Quantum bond vibrations in the anion of fluoranthene, C₁₆H₁₀⁻

In a Su–Schrieffer–Heeger model without Coulomb terms, 17 π electrons in all, each of spin ½, move on 16 carbon atoms, bonded along 1–2–3–4–5–6–1, 4–15–16–7–8–9–10–11–12–13–14–15, 5–7, 11–16. The one-electron matrix h has −t on each of the 19 bonds, and each t is the coordinate of its own untruncated oscillator, with the potential (t − 1)²/κ and the quantum ω. In units of an unstrained bond's hopping, κ = 0.5 and ω = 0.1. Enclose the ground energy E, counted from the free oscillators' zero-point energy.

Bounds are rounded outwards (lower ones down, upper ones up), and both terms of a bond's energy are rounded so as to lower it. The tables' gaps come from the printed numbers.

At t = 1, det(x + h) = (x − 1)(x + 1)(x − 2)(x² + x − 1)(x⁵ + x⁴ − 5x³ − 3x² + 5x + 2)(x⁶ − 9x⁴ − x³ + 19x² + 2x − 9). The occupied Hückel levels are −2.569, −2.000, −1.714, −1.465, −1.141, −1.000, −0.744, −0.618, 0.371, the last singly, which before rounding give −22.129. A Lewis structure that doubles 1–6, 2–3, 4–5, 7–16, 8–9, 10–11, 12–13, at t = 1.5, gives E ≤ −7·2.5 = −17.5.

At any geometry the electrons' energy is at least −tr|X| + μ, with X = h − μ, and tr|X| ≤ tr(A + XA⁻¹X)/2 for every matrix A > 0. That is quadratic in the t's, so H lies above a set of softened harmonic oscillators. For μ = 0 and a diagonal A, each atom adds −A/2. A bond gains −ct², with c the mean of 1/A on its two atoms, and its ground energy is −c/(1 − κc) + (ω/2)(√(1 − κc) − 1).
A = 2, as in McClelland's bound, gives E ≥ −16·1 − 19(0.6667 + 0.0067) = −28.7946. Better, take A = 1.9 on the ten atoms with two bonds and 2.3 on the six atoms with three bonds:
seven bonds of type 2–2: c = 10/19, 1 − κc = 14/19, energy −0.7143 − 0.0071
six bonds of type 2–3: c = 210/437, 1 − κc = 332/437, energy −0.6326 − 0.0065
six bonds of type 3–3: c = 10/23, 1 − κc = 18/23, energy −0.5556 − 0.0058
So E ≥ −(10·1.9 + 6·2.3)/2 − 7·0.7214 − 6·0.6391 − 6·0.5614 = −28.6528.

From above, relaxing the bonds to t = 1 + κp, with p the bond order, moves the levels to −3.26, −2.60, −2.24, −1.90, −1.50, −1.31, −0.95, −0.81, 0.48, at an elastic cost of 3.276. From the unrounded levels, that determinant gives E ≤ −25.403, and mixing in states with one phonon and one electron–hole pair gives E ≤ −25.454 (30 ms). The tables give upper minus lower bound relative to the upper bound's gain over Hückel, here 3.325. The choice A = |X|, with μ at the Fermi level, makes the inequality exact at one geometry, but here μ lies on the half-filled level, so |X| is singular. The first two rows are worked above, and the last bound is a separate certificate with a full matrix A.
A | E ≥ | gap
a number | −28.7946 | 100%
by number of bonds | −28.6528 | 96%
optimized (20 ms) | −25.751 | 8.9%

The optimized A leaves frequencies of 0.56 to 0.88 times ω. Against the determinant it loses 0.348, 31% of that in the potential's minimum and 69% in zero-point energy, while the phonon admixture gains 0.051. Uncertified:
bonds | relaxed t | mean t in the lower bound
1–2 | 1.30 | 1.30
1–6, 2–3 | 1.36 | 1.35
3–4, 5–6 | 1.29 | 1.29
4–5, 7–16, 11–16, 15–16 | 1.26 | 1.26
4–15, 5–7 | 1.23 | 1.23
7–8, 14–15 | 1.28 | 1.28
8–9, 13–14 | 1.34 | 1.33
9–10, 12–13 | 1.33 | 1.33
10–11, 11–12 | 1.27 | 1.27

one change | range of relaxed t | E ≥, optimized A | E ≤ | gap
ω = 0.03 | as above | −25.565 | −25.419 | 4.4%
ω = 0.3 | as above | −26.179 | −25.541 | 19%
ω = 0.5 | as above | −26.556 | −25.613 | 27%
ω = 1 | as above | −27.411 | −25.755 | 46%
κ = 0.1 | 1.05 to 1.07 | −22.898 | −22.796 | 15%
κ = 0.2 | 1.09 to 1.14 | −23.621 | −23.462 | 12%
κ = 0.3 | 1.14 to 1.21 | −24.335 | −24.127 | 10%
κ = 1.2 | 1.54 to 1.88 | −30.662 | −30.087 | 7.2%
κ = 1.5 | 1.67 to 2.12 | −32.769 | −32.069 | 7.0%